Weighted clusters for the spin-1 Heisenberg model with single-ion anisotropy on the NbO net, Δ = 1, D = 0.5

Spins 1 sit on the infinite NbO net (a cubic net of square-planar sites). Its 3D cell has three sites (A1 to A3), and A2(−1,−1,0) is A2 shifted by (−1,−1,0) cells. Each cell's six bonds are equivalent, with J = 1: A1–A2, A1–A2(−1,−1,0), A1–A3(−1,0,0), A1–A3(0,0,1), A2–A3, A2–A3(0,1,1).
H = Σ J (SˣᵢSˣⱼ + SʸᵢSʸⱼ + Δ SᶻᵢSᶻⱼ) + D Σ (Sᶻᵢ)² counts each bond once, with Δ = 1, D = 0.5 and ħ = 1. Bound the ground-state energy per site, e.

Bounds are rounded outwards (lower ones down, upper ones up). Gaps and percentages come from the printed numbers.

Let t be the mean of ⟨SˣSˣ + SʸSʸ⟩ over the bonds, z that of ⟨SᶻSᶻ⟩ over the bonds and q that of ⟨(Sᶻ)²⟩ over the sites. Then e = 2t + 2z + 0.5 q. One bond splits by its total Sᶻ, with levels −2, 1, −1, −1, 1, 1. (Sᶻ)² is 0 or 1. Term by term, e ≥ −2 × 2 = −4.0000.

Any state bounds e from above. These repeat a unit along the given cell vectors, perhaps with commuting or disjoint gates on top, so that interval arithmetic can evaluate them on the infinite lattice.
optimized unit | repeated by | e ≤
six unentangled spins | (1,1,0) (1,0,1) (0,1,1) | −1.7578
two 9-site clusters | (2,0,0) (1,1,2) (0,1,−1) | −1.9006
two 9-site clusters joined by six 3-site gates | (2,0,0) (1,1,2) (0,1,−1) | −1.9858

For Anderson's cluster bound, spread one cell's total couplings, 6 for t, 6 for z and 1.5 for q, over the matching terms in a cluster, to make an operator W. Averaged over its symmetry copies, ⟨W⟩ = 3e in the ground state, so e ≥ λ/3 for its lowest eigenvalue λ. The weights can be tuned, and other terms added with weights that cancel over equivalent places, since neither changes that average. These are five of 14 clusters tried with tuned weights, each the best trade-off of bound and simplicity in its size range, except III, picked as a weaker contrast:
I, A1 with three of its four neighbours: A1, A2(−1,−1,0), A3(−1,0,0), A3(0,0,1)
II, A1 with its four neighbours: A1, A2, A3(−1,0,0), A3(0,0,1), A2(−1,−1,0)
III, a hexagon: A1, A2, A3, A1(1,0,0), A2(0,−1,0), A3(0,0,1)
IV, A1 with its four neighbours and two further sites: A1, A2(−1,−1,0), A2, A3(−1,0,0), A3(0,0,1), A3(−1,−1,0), A3(−1,0,1)
V, a bond with its six neighbours and one further site: A1, A2, A1(1,1,0), A3(−1,0,0), A3(0,0,1), A2(−1,−1,0), A3, A3(0,1,1), A1(−1,−1,0)

The table has certified lower bounds on e, with the number of free weights in brackets. The gap is from a row's best bound to the best trial state's energy, relative to 2.3191, that state's depth below the infinite-temperature energy 1/3.
cluster | sites | bonds | equal weights | tuned weights | added pair terms | added three-site terms | gap | seconds
I | 4 | 3 | −2.4407 | −2.3790 (4) | −2.3790 (5) | −2.3790 (7) | 17% | 0.3
II | 5 | 4 | −2.2763 | −2.2301 (1) | none free | none free | 11% | 0.7
III | 6 | 6 | −2.5563 | none free | none free | none free | 25% | 0.3
IV | 7 | 6 | −2.3270 | −2.2189 (10) | −2.1972 (25) | −2.1967 (82) | 9.1% | 12
V | 9 | 8 | −2.3186 | −2.1842 (16) | −2.1564 (51) | not run | 7.4% | 26
On V, tuned weights close 40% of the gap from −2.3186 and added pair terms 8.4%. The 5 sites of II beat the 6 of III by 0.3262.

Number the sites of IV from 1 to 7. Each row's terms share its weight evenly.
for | terms | equal weight | mean in a ground state of that W | tuned weight
t | 1–2 | 1 | −0.824 | 1.9
t | 1–3 | 1 | −1.090 | 1.3
t | 1–4, 1–5 | 2 | −1.090 | 2.7
t | 2–6, 2–7 | 2 | −1.125 | 0.1
z | 1–2 | 1 | −0.175 | 1
z | 1–3 | 1 | −0.197 | 1.5
z | 1–4, 1–5 | 2 | −0.197 | 3.1
z | 2–6, 2–7 | 2 | −0.302 | 0.4
q | 1 | 3/14 | 0.563 | 1.7
q | 2 | 3/14 | 0.576 | −0.1
q | 3 | 3/14 | 0.432 | 0
q | 4, 5 | 3/7 | 0.432 | −0.1
q | 6, 7 | 3/7 | 0.492 | 0
Equal weights let t be −1.125 on 2–6 but −0.824 on the equivalent 1–2. Tuning gives these two terms the weights 0.050 and 1.9, and both means become −1.048 in a mixture of the tuned W's lowest states. For total Sᶻ = 0, 1, 2, 3, 4, W's lowest levels are −6.6574, −6.6561, −6.6056, −6.4794, −6.2294, and no other sector goes below the least of them. With these rounded weights, interval Cholesky factorization proves W ≥ −6.6575, so e ≥ −2.2192. The table's −2.2189 comes from a separate certificate, with the weights tuned to seven decimals.

That optimum still tells apart operators that the lattice makes equivalent. Added terms equalize the set below, the best of up to four tried, using two of the 15 further free weights.
added terms | mean beforehand | weight
SˣSˣ + SʸSʸ on 1–6, 1–7 | 0.866 | −0.75
SˣSˣ + SʸSʸ on 2–4, 2–5 | 0.982 | 0.22
SˣSˣ + SʸSʸ on 3–4, 3–5 | 0.983 | 0.53
The 13 earlier weights are now 1.57, 1.64, 3, −0.21, 1.37, 1.25, 3.01, 0.37, 1.33, 0.12, −0.06, 0.05, 0.06. With this rounding, W ≥ −6.5933, so e ≥ −2.1978, a gain of 0.0214. The table's −2.1972 comes from a separate certificate, with all 25 free weights tuned to seven decimals.

The best lower bound is the table's entry for V with added pair terms, whose certificate isn't printed. So −2.1564 ≤ e ≤ −1.9858, which is 0.2280 to 0.3986 below the unentangled state's −1.7578. Diagonalizing 9 sites with periods (1,1,2) (1,0,0) (0,1,−1) gives an uncertified −1.1428, which the upper bound rules out for the infinite lattice.
uncertified mean | optimum of cluster V | best trial state | difference × coefficient in e
t | −0.9864 | −1.0088 | −0.0448
z | −0.2282 | −0.1090 | 0.2384
q | 0.5460 | 0.4994 | −0.0233
The last column adds up to 0.1703, which differs from cluster V's gap of 0.1706 owing to rounding.

Retuning cluster IV, without added terms, at other values of D gives these bounds, beside its uncertified means:
D | e ≥ | t | z | q
−0.1 | −2.5690 | −0.76 | −0.49 | 0.71
0.1 | −2.4359 | −0.92 | −0.33 | 0.61
0.3 | −2.3238 | −1.04 | −0.20 | 0.53
0.7 | −2.1172 | −1.06 | −0.18 | 0.50
0.9 | −2.0188 | −1.06 | −0.17 | 0.48
1.3 | −1.8314 | −1.06 | −0.15 | 0.45
Used as a trial state at another D, the original ground state has energy e + (q)(D − 0.5), which can't be below that row's bound. Since e ≤ −1.9858, D = 1.3 gives q ≥ (−1.8314 + 1.9858)/0.8 ≥ 0.193 and D = −0.1 gives q ≤ (−2.5690 + 1.9858)/(−0.6) ≤ 0.972.